22 free fermions in a nonomino

· A · ·
B C D ·
E F G H
I · · ·

A to I are unit squares. Spinless fermions fill the lowest 22 levels λₙ of the continuum −∇² in their union, which has hard walls. Bound each level and the total energy. Which particle numbers close a shell?

Bounds, including those on the gaps between levels, are rounded outwards (lower ones down, upper ones up). Gaps and percentages come from the printed bounds.

With area 9, the Li–Yau bound on the sum is 2π×22²/9 ≥ 337.8. Cutting the region into rectangles, and freeing each side that isn't entirely wall, lowers every level. A rectangle's levels are π² times the sum of (half-waves/length)² along x and y:

piece | size | hard on | levels/π²
A | 1×1 | left, right, top | 1 + (1/2)² = 5/4; 1 + (3/2)² = 13/4; too high: 2² + (1/2)² = 17/4
BE | 1×2 | left, top | (1/2)² + (1/4)² = 5/16; (1/2)² + (3/4)² = 13/16; (1/2)² + (5/4)² = 29/16; (3/2)² + (1/4)² = 37/16; (3/2)² + (3/4)² = 45/16; too high: (1/2)² + (7/4)² = 53/16
CDFG | 2×2 | bottom | 0 + (1/4)² = 1/16; (1/2)² + (1/4)² = 5/16; 0 + (3/4)² = 9/16; (1/2)² + (3/4)² = 13/16; 1 + (1/4)² = 17/16; 0 + (5/4)² = 25/16; 1 + (3/4)² = 25/16; (1/2)² + (5/4)² = 29/16; (3/2)² + (1/4)² = 37/16; 1 + (5/4)² = 41/16; (3/2)² + (3/4)² = 45/16; 0 + (7/4)² = 49/16; too high: (1/2)² + (7/4)² = 53/16
H | 1×1 | right, bottom, top | (1/2)² + 1 = 5/4; (3/2)² + 1 = 13/4; too high: (1/2)² + 2² = 17/4
I | 1×1 | left, right, bottom | 1 + (1/2)² = 5/4; 1 + (3/2)² = 13/4; too high: 2² + (1/2)² = 17/4

Hard partitions raise every level:

piece | size | levels/π²
A, H, I | 1×1 | 1 + 1 = 2; 1 + 2² = 5; 2² + 1 = 5; too high: 2² + 2² = 8
BCDEFG | 3×2 | (1/3)² + (1/2)² = 13/36; (2/3)² + (1/2)² = 25/36; (1/3)² + 1 = 10/9; 1 + (1/2)² = 5/4; (2/3)² + 1 = 13/9; 1 + 1 = 2; (4/3)² + (1/2)² = 73/36; (1/3)² + (3/2)² = 85/36; (2/3)² + (3/2)² = 97/36; (4/3)² + 1 = 25/9; (5/3)² + (1/2)² = 109/36; 1 + (3/2)² = 13/4; (5/3)² + 1 = 34/9; (4/3)² + (3/2)² = 145/36; (1/3)² + 2² = 37/9; 2² + (1/2)² = 17/4; (2/3)² + 2² = 40/9; 1 + 2² = 5; 2² + 1 = 5; too high: (5/3)² + (3/2)² = 181/36

Crouzeix–Raviart levels μₙ on triangles of diameter at most h give 1/λₙ ≤ 1/μₙ + (0.1893h)² (Liu). This proves λ₂₇ ≥ 48.3, which lets the Lehmann–Goerisch method turn 26 piecewise polynomial Ritz functions into lower bounds. Level by level, there are four lower bounds and two upper ones:

n | ≥ cut | ≥ enclosing 4×4 box | ≥ Liu | ≥ Lehmann | ≤ Ritz | ≤ partitioned
1 | 0.61 | 1.23 | 3.14 | 3.1632 | 3.1633 | 3.57
2 | 3.08 | 3.08 | 6.25 | 6.2865 | 6.2866 | 6.86
3 | 3.08 | 3.08 | 8.50 | 8.5956 | 8.5957 | 10.97
4 | 5.55 | 4.93 | 11.04 | 11.1254 | 11.1255 | 12.34
5 | 8.01 | 6.16 | 11.66 | 11.7562 | 11.7563 | 14.26
6 | 8.01 | 6.16 | 13.26 | 13.3586 | 13.3587 | 19.74
7 | 10.48 | 8.01 | 15.53 | 15.6340 | 15.6341 | 19.74
8 | 12.33 | 8.01 | 15.91 | 16.0206 | 16.0207 | 19.74
9 | 12.33 | 10.48 | 19.55 | 19.7386 | 19.7387 | 19.74
10 | 12.33 | 10.48 | 19.60 | 19.7392 | 19.7393 | 20.02
11 | 15.42 | 11.10 | 21.75 | 22.0008 | 22.0010 | 23.31
12 | 15.42 | 12.33 | 23.82 | 24.1055 | 24.1057 | 26.60
13 | 17.88 | 12.33 | 25.62 | 25.8983 | 25.8986 | 27.42
14 | 17.88 | 15.42 | 27.37 | 27.6759 | 27.6762 | 29.89
15 | 22.82 | 15.42 | 27.90 | 28.3100 | 28.3103 | 32.08
16 | 22.82 | 16.03 | 32.14 | 32.6129 | 32.6136 | 37.29
17 | 25.29 | 16.03 | 33.21 | 33.6989 | 33.6995 | 39.76
18 | 27.75 | 17.88 | 33.86 | 34.3779 | 34.3789 | 40.58
19 | 27.75 | 17.88 | 36.34 | 37.0120 | 37.0137 | 41.95
20 | 30.22 | 19.73 | 37.40 | 38.0974 | 38.0997 | 43.87
21 | 32.07 | 20.97 | 40.66 | 41.4121 | 41.4174 | 49.35
22 | 32.07 | 20.97 | 41.50 | 42.3789 | 42.3841 | 49.35

Below, bracketing sums the cut and partitioned columns, and the finer Liu row and the last row sum theirs. The other rows are separate runs. Rows with a polynomial degree use Lehmann–Goerisch and Ritz, on meshes that are plain or graded towards the re-entrant corners. Liu's totals are compared with the last upper bound.

method | size | total ≥ | total ≤ | gap/upper | time
bracketing | 5 and 4 pieces | 363 | 589 | 38% | –
Liu, h = 0.35 | 400 edges | 427.0 | – | 17% | 50 ms
Liu, h = 0.088 | 6784 edges | 506.0 | – | 1.4% | 1.0 s
degree 2 | 113 functions | no bound, as Ritz value 26 is 52.00 | 548.9 | – | 10 ms
degree 3 | 277 functions | 483 | 517 | 6.6% | 50 ms
degree 3, graded | 685 functions | 499 | 515 | 3.1% | 90 ms
degree 5, graded | 3141 functions | 512.998 | 513.018 | 0.0039% | 0.3 s

With λ₂₃ ≥ 42.9806, the lower bounds' mean spacing is 1.81. The widest proved gaps follow 15 particles (at least 4.30, or 2.4 spacings), eight particles (at least 3.71, or 2.0 spacings) and 20 particles (at least 3.31, or 1.8 spacings). Even the narrowest, after nine particles, is at least 0.00050, so all 22 levels are simple.